BN¹¹⁺ at a bond length of 2, lowest δ state: bounding the mean inverse distance from the nucleus of charge 5 from both sides by a moment bootstrap

An electron moves around two fixed nuclei on the z axis: A, of charge 7, at z = −1, and B, of charge 5, at z = 1. Its distances are a from A and b from B. E is the lowest level with angular momentum 2 about the z axis. In atomic units, without the constant Coulomb energy between A and B,
  H = −∇²/2 + V, with V = −7/a − 5/b.
Take it as known from a trial state that E ≤ −5.05141. The trial state's other means are not bounds, however. The task is to bound the mean inverse distance from the nucleus of charge 5 in the exact state, without a basis set.

The configurations are |a − b| ≤ 2 ≤ a + b. Let c = (a² + b² − 4)/(2ab), the cosine of the angle between the directions to A and B. The lowest state is unique and has no nodes beyond those that its symmetry forces, so it is χ times a function of a and b, where χ = (x + iy)². As ∇²χ = 0, ∇²(χf) = χΔf, where Δf = ∇²f + 2∇χ·∇f/χ. Then
  |∇a|² = 1, |∇b|² = 1, ∇a·∇b = c, Δa = 6/a, Δb = 6/b.
The quantity to bound is the mean of O = 1/b. In the trial state, which comes from a large variational calculation, this mean is about 0.527 (computed).

Let ψ be the lowest state, ⟨X⟩ the mean of X with weight |ψ|², and g = ∇ ln(ψ/χ). For any function f, ⟨f(H − E)⟩ = 0, which after integrating by parts reads
  ⟨f|g|²/2 + f(V − E) − Δf/4⟩ = 0.
For any vector field Y, integrating by parts gives
  ⟨Y·g + div Y/2⟩ = 0,
where div includes the weight |χ|², so that div(h∇v) = ∇h·∇v + hΔv. Here Y and ∇f must stay bounded near the charges, have no jumps, and grow at most like a power, so that no boundary term is left. The bootstrap keeps a few of these identities, forgets that they come from a wave function, and allows any probability distribution of the configuration and of g that satisfies them. The bound is the most extreme mean of any allowed distribution. An identity that this distribution already satisfies can't improve it alone. One that it violates may not either, if other distributions tie with it. To prove a bound, add the identities with multipliers, so that f and Y become sums. Completing the square in g gives
  ⟨f(V − E) − Δf/4 + div Y/2 − |Y|²/(2f)⟩ ≤ 0, provided that f ≥ 0.
As f ≥ 0, this stays true with E raised to −5.05141. Call the function in these brackets U. Then if O + U ≥ C everywhere, ⟨O⟩ ≥ C, and if O − U ≤ C everywhere, ⟨O⟩ ≤ C. “Proved” means that this was verified rigorously for all configurations by Bernstein subdivision. Proved bounds are rounded outwards. Limits are for ε → 0⁺, and a vanishing probability can still add to a mean that is large there. The distributions are rounded, so they meet even the kept identities only to within about 3% of their terms.

Each round scans a list of 26 simple identities (27 for the upper bound) for single additions, taking each f with its matching Y. It also looks for groups, by adding all the identities up to some degree and, if they gain, dropping the least useful in turn. It sets aside additions that gain too little, are numerically doubtful, or would bring more than 6 new identities or 14 in all. Of the rest it keeps the one with the largest estimate of ln(old gap/new gap)/(n + 1), even if another has a better bound. Here n is the number of identities added, and the gap is to the trial state's mean of O. Any other additions shown are picked afterwards, and only if their bounds are worse and don't nearly tie. The tests on the distributions also come afterwards, and play no part in the choice.

First the lower bound. Start with (1), (2) and (3):
  (1) f = 1: ⟨|g|²⟩/2 − 7⟨1/a⟩ − 5⟨1/b⟩ − E = 0.
  (2) Y = ∇a: ⟨∇a·g⟩ + 3⟨1/a⟩ = 0.
  (3) Y = ∇b: ⟨∇b·g⟩ + 3⟨1/b⟩ = 0.
With f = 0.2 and Y = 0.467∇a, ⟨O⟩ ≥ 0.465 is proved.
The allowed distribution with the smallest ⟨O⟩ is about this one (computed), which no wave function has:
  probability 0.54 at a = 2, b = 4 (on the axis, on the side of A), with g = −2.34∇a
  probability 0.26 at a = 4, b = 2 (on the axis, on the side of B), with g = −2.34∇a
  probability 0.2 at a = 1, b = 1 (between A and B, in the midplane), with g = −2.34∇a
  probability 0.24ε at a = ε, b = 2 + ε (at A), with g = −2.34∇a

Round 1. Some of the candidate identities, tested on this distribution with E = −5.05141:
  (4) f = b: ⟨b|g|²⟩/2 − 3⟨1/b⟩/2 − 5 − 7⟨b/a⟩ − E⟨b⟩ = 0.
    Here the left side is 7.9 − 0.7 − 5.0 − 13.2 + 14.5 ≈ 3.5.
  (5) Y = a∇a: ⟨a∇a·g⟩ + 7/2 = 0.
    Here the left side is −5.43 + 3.50 ≈ −1.93.
  (6) Y = b∇a: ⟨b∇a·g⟩ + 3⟨b/a⟩ + ⟨c⟩/2 = 0.
    Here the left side is −6.74 + 5.67 + 0.30 ≈ −0.77.
  (7) Y = b∇b: ⟨b∇b·g⟩ + 7/2 = 0.
    Here the left side is −5.80 + 3.50 ≈ −2.30.
  (8) f = a: ⟨a|g|²⟩/2 − 3⟨1/a⟩/2 − 7 − 5⟨a/b⟩ − E⟨a⟩ = 0.
    Here the left side is 6.4 − 1.2 − 7.0 − 5.0 + 11.7 ≈ 4.9.
  (9) Y = a∇b: ⟨a∇b·g⟩ + 3⟨a/b⟩ + ⟨c⟩/2 = 0.
    Here the left side is −4.49 + 2.97 + 0.30 ≈ −1.22.
Adding identities to those kept so far would give (computed):
  (4), (6) and (7): ⟨O⟩ ≥ 0.471
  (5), (8) and (9): no gain (meaning under about 1% of what is left to gain)
  (4), (5) and (6): ⟨O⟩ ≥ 0.506
Keep (4), (5) and (6). Leaving one of them out would give, for example (computed):
  (4) and (5) alone: no gain
  (4) and (6) alone: no gain
With f = 0.2656 + 0.206b and Y = (0.183 − 0.06a + 0.7b)∇a + 0.41∇b, ⟨O⟩ ≥ 0.505 is proved.
The allowed distribution with the smallest ⟨O⟩ is about this one (computed), which no wave function has:
  probability 0.447 at a = 1.21, b = 2.09 (on the side of A), with g = −2.26∇a − 0.59∇b
  probability 0.38 at a = 1.8, b = 1.64 (on the side of B), with g = −2.03∇a − 0.679∇b
  probability 0.14 at a = 1.46, b = 3.46 (on the axis, on the side of A), with g = −2.57∇a − 0.42∇b
  probability 0.033 at a = 0.25, b = 1.75 (between A and B, on the side of A), with g = −2.22∇a − 0.65∇b

Round 2. Some of the candidate identities, tested on this distribution with E = −5.05141:
  (8) as above.
    Here the left side is 4.54 − 1.21 − 7.00 − 3.70 + 7.26 ≈ −0.11.
  (9) as above.
    Here the left side is −2.28 + 2.22 + 0.20 ≈ 0.14.
  (10) Y = b²∇b: ⟨b²∇b·g⟩ + 4⟨b⟩ = 0.
    Here the left side is −8.98 + 8.40 ≈ −0.58.
  (11) Y = ab∇b: ⟨ab∇b·g⟩ + 7⟨a⟩/2 + ⟨bc⟩/2 = 0.
    Here the left side is −5.19 + 5.03 + 0.48 ≈ 0.32.
  (12) f = a²: ⟨a²|g|²⟩/2 − 7/2 − 5⟨a²/b⟩ − 7⟨a⟩ − E⟨a²⟩ = 0.
    Here the left side is 6.8 − 3.5 − 5.8 − 10.1 + 11.0 ≈ −1.6.
  (7) as above.
    Here the left side is −3.51 + 3.50 ≈ −0.01.
  (13) Y = ab∇a: ⟨ab∇a·g⟩ + 7⟨b⟩/2 + ⟨ac⟩/2 = 0.
    Here the left side is −7.46 + 7.35 + 0.31 ≈ 0.20.
Adding identities to those kept so far would give (computed):
  (8) and (9): ⟨O⟩ ≥ 0.5103
  (7): no gain
  (9): ⟨O⟩ ≥ 0.5074
  (8), (10), (11), (12) and (13): ⟨O⟩ ≥ 0.5177
Keep (8), (10), (11), (12) and (13). Leaving one of them out would give, for example (computed):
  (8), (10), (11) and (12) alone: ⟨O⟩ ≥ 0.5110
  (8), (10), (12) and (13) alone: ⟨O⟩ ≥ 0.5097
With f = 0.678 − 0.17a + 0.315b + 0.007a² and Y = (0.942 − 0.39a + 1.02b − 0.05ab)∇a + (0.66 + 0.06ab − 0.015b²)∇b, ⟨O⟩ ≥ 0.5174 is proved.
The allowed distribution with the smallest ⟨O⟩ is left out, because once rounded it would make an addition that gains look useless.

Round 3. Some of the candidate identities:
  (14) f = ab²: ⟨ab²|g|²⟩/2 − 7⟨a⟩/2 − 3⟨b²/a⟩/2 − 5⟨ab⟩ − 7⟨b²⟩ − ⟨bc⟩ − E⟨ab²⟩ = 0.
  (15) Y = ab²∇a: ⟨ab²∇a·g⟩ + 7⟨b²⟩/2 + ⟨abc⟩ = 0.
  (16) Y = ab²∇b: ⟨ab²∇b·g⟩ + 4⟨ab⟩ + ⟨b²c⟩/2 = 0.
Adding identities to those kept so far would give (computed):
  (9): ⟨O⟩ ≥ 0.5180
  (7): ⟨O⟩ ≥ 0.5187
  (14), (15) and (16): ⟨O⟩ ≥ 0.5206
Keep (14), (15) and (16). Leaving one of them out would give, for example (computed):
  (14) and (15) alone: ⟨O⟩ ≥ 0.5185
  (14) and (16) alone: ⟨O⟩ ≥ 0.5181
With f = 0.5831 − 0.15a + 0.331b + 0.012a² + 0.0032ab² and Y = (0.8903 − 0.27a + 0.98b − 0.145ab + 0.04ab²)∇a + (0.51 + 0.15ab + 0.007b² − 0.03ab²)∇b, ⟨O⟩ ≥ 0.5202 is proved.

Now the upper bound. Start with (1), (2) and (3).
With f = 0.158 and Y = 0.37∇a + 0.6∇b, ⟨O⟩ ≤ 2.18 is proved.

Round 1. Adding identities to those kept so far would give (computed):
  (6), (7) and (8): ⟨O⟩ ≤ 0.68
  (5), (8) and (9): ⟨O⟩ ≤ 0.93
  (4), (6) and (7): ⟨O⟩ ≤ 0.95
Keep (6), (7) and (8). Leaving one of them out would give, for example (computed):
  (7) and (8) alone: ⟨O⟩ ≤ 1.21
  (6) and (8) alone: no gain
With f = 0.444 + 0.06a and Y = (0.6b − 0.09)∇a + (1.59 − 0.5b)∇b, ⟨O⟩ ≤ 0.69 is proved.
The allowed distribution with the largest ⟨O⟩ is about this one (computed), which no wave function has:
  probability 0.596 at a = 1.27, b = 2.24 (on the side of A), with g = −2.41∇a − 0.903∇b
  probability 0.27 at a = 2.97, b = 0.97 (on the axis, on the side of B), with g = −0.791∇a − 1.78∇b
  probability 0.095 at a = 1.15, b = 0.85 (between A and B, on the side of B), with g = −0.819∇a − 2.27∇b
  probability 0.039 at a = 0.35, b = 1.65 (between A and B, on the side of A), with g = −1.94∇a − 1.65∇b

Round 2. Some of the candidate identities, tested on this distribution with E = −5.05141:
  (5) as above.
    Here the left side is −4.05 + 3.50 ≈ −0.55.
  (12) as above.
    Here the left side is 12.2 − 3.5 − 15.2 − 11.8 + 17.5 ≈ −0.8.
  (17) Y = a²∇a: ⟨a²∇a·g⟩ + 4⟨a⟩ = 0.
    Here the left side is −8.66 + 6.73 ≈ −1.93.
  (18) Y = a²∇b: ⟨a²∇b·g⟩ + 3⟨a²/b⟩ + ⟨ac⟩ = 0.
    Here the left side is −8.24 + 9.11 + 1.03 ≈ 1.90.
  (19) f = b²: ⟨b²|g|²⟩/2 − 7/2 − 7⟨b²/a⟩ − 5⟨b⟩ − E⟨b²⟩ = 0.
    Here the left side is 13.8 − 3.5 − 19.6 − 8.7 + 17.3 ≈ −0.7.
  (20) Y = b²∇a: ⟨b²∇a·g⟩ + 3⟨b²/a⟩ + ⟨bc⟩ = 0.
    Here the left side is −9.04 + 8.41 + 0.73 ≈ 0.10.
  (10) as above.
    Here the left side is −6.75 + 6.97 ≈ 0.22.
  (4) as above.
    Here the left side is 6.72 − 1.02 − 5.00 − 9.75 + 8.80 ≈ −0.25.
  (9) as above.
    Here the left side is −3.74 + 3.90 + 0.21 ≈ 0.37.
Adding identities to those kept so far would give (computed):
  (5): ⟨O⟩ ≤ 0.659
  (12), (17) and (18): ⟨O⟩ ≤ 0.609
  (10), (19) and (20): ⟨O⟩ ≤ 0.680
  (4): ⟨O⟩ ≤ 0.680
  (9): ⟨O⟩ ≤ 0.642
Keep (12), (17) and (18). Leaving one of them out would give, for example (computed):
  (12) and (17) alone: ⟨O⟩ ≤ 0.679
With f = 0.581 − 0.06a + 0.065a² and Y = (1 + 0.163b − 0.03a²)∇a + (0.68 − 0.22b + 0.22a²)∇b, ⟨O⟩ ≤ 0.612 is proved.
The allowed distribution with the largest ⟨O⟩ is about this one (computed), which no wave function has:
  probability 0.792 at a = 1.29, b = 1.96 (on the side of A), with g = −2.08∇a − 1.01∇b
  probability 0.15 at a = 2.09, b = 0.91 (on the side of B), with g = −1.38∇a − 1.95∇b
  probability 0.029 at a = 3.7, b = 5.7 (on the axis, on the side of A), with g = −1.22∇a − 1.95∇b
  probability 0.025 at a = 2.05, b = 0.76 (on the side of B), with g = −1.36∇a − 1.97∇b
  probability 0.004 at a = 3.3, b = 3.7 (on the side of A), with g = −1.17∇a − 2.07∇b
  probability 0.071ε at a = ε, b = 2 + ε (at A), with g = −2.28∇a − 0.41∇b

Round 3. Some of the candidate identities, tested on this distribution with E = −5.05141:
  (4) as above.
    Here the left side is 6.6 − 0.9 − 5.0 − 10.3 + 9.5 ≈ −0.1.
  (19) as above.
    Here the left side is 15.5 − 3.5 − 20.9 − 9.4 + 21.1 ≈ 2.8.
  (10) as above.
    Here the left side is −8.44 + 7.55 ≈ −0.89.
  (9) as above.
    Here the left side is −2.91 + 2.87 + 0.16 ≈ 0.12.
  (20) as above.
    Here the left side is −10.7 + 8.9 + 0.7 ≈ −1.1.
  (21) f = ab: ⟨ab|g|²⟩/2 − 3⟨a/b⟩/2 − 3⟨b/a⟩/2 − 5⟨a⟩ − 7⟨b⟩ − ⟨c⟩/2 − E⟨ab⟩ = 0.
    Here the left side is 11.1 − 1.4 − 2.2 − 7.5 − 13.2 − 0.2 + 15.1 ≈ 1.7.
  (13) as above.
    Here the left side is −7.49 + 6.61 + 0.27 ≈ −0.61.
  (11) as above.
    Here the left side is −6.12 + 5.27 + 0.34 ≈ −0.51.
Adding identities to those kept so far would give (computed):
  (4): no gain
  (9): ⟨O⟩ ≤ 0.597
  (10), (19) and (20): ⟨O⟩ ≤ 0.573
  (11), (13) and (21): ⟨O⟩ ≤ 0.590
  (20): ⟨O⟩ ≤ 0.600
Keep (10), (19) and (20). Leaving one of them out would give, for example (computed):
  (10) and (19) alone: ⟨O⟩ ≤ 0.597
  (19) and (20) alone: ⟨O⟩ ≤ 0.590
With f = 0.7826 − 0.038a + 0.055a² − 0.034b² and Y = (0.5 + 0.975b − 0.005a² − 0.24b²)∇a + (1.448 − 0.73b + 0.17a² + 0.08b²)∇b, ⟨O⟩ ≤ 0.575 is proved.
The allowed distribution with the largest ⟨O⟩ is left out, because once rounded it would make an addition that gains look useless.

Round 4. Adding identities to those kept so far would give (computed):
  (9): ⟨O⟩ ≤ 0.569
  (14), (15) and (16): ⟨O⟩ ≤ 0.571
  (5): ⟨O⟩ ≤ 0.570
  (4): ⟨O⟩ ≤ 0.568
  (4) and (5): ⟨O⟩ ≤ 0.564
Keep (4) and (5). With f = 1.1919 − 0.227a − 0.2b + 0.066a² + 0.004b² and Y = (1.213 − 0.5a + 0.64b + 0.08a² − 0.18b²)∇a + (1.666 − 0.89b + 0.1a² + 0.12b²)∇b, ⟨O⟩ ≤ 0.566 is proved.

Together, 0.5202 ≤ ⟨O⟩ ≤ 0.566.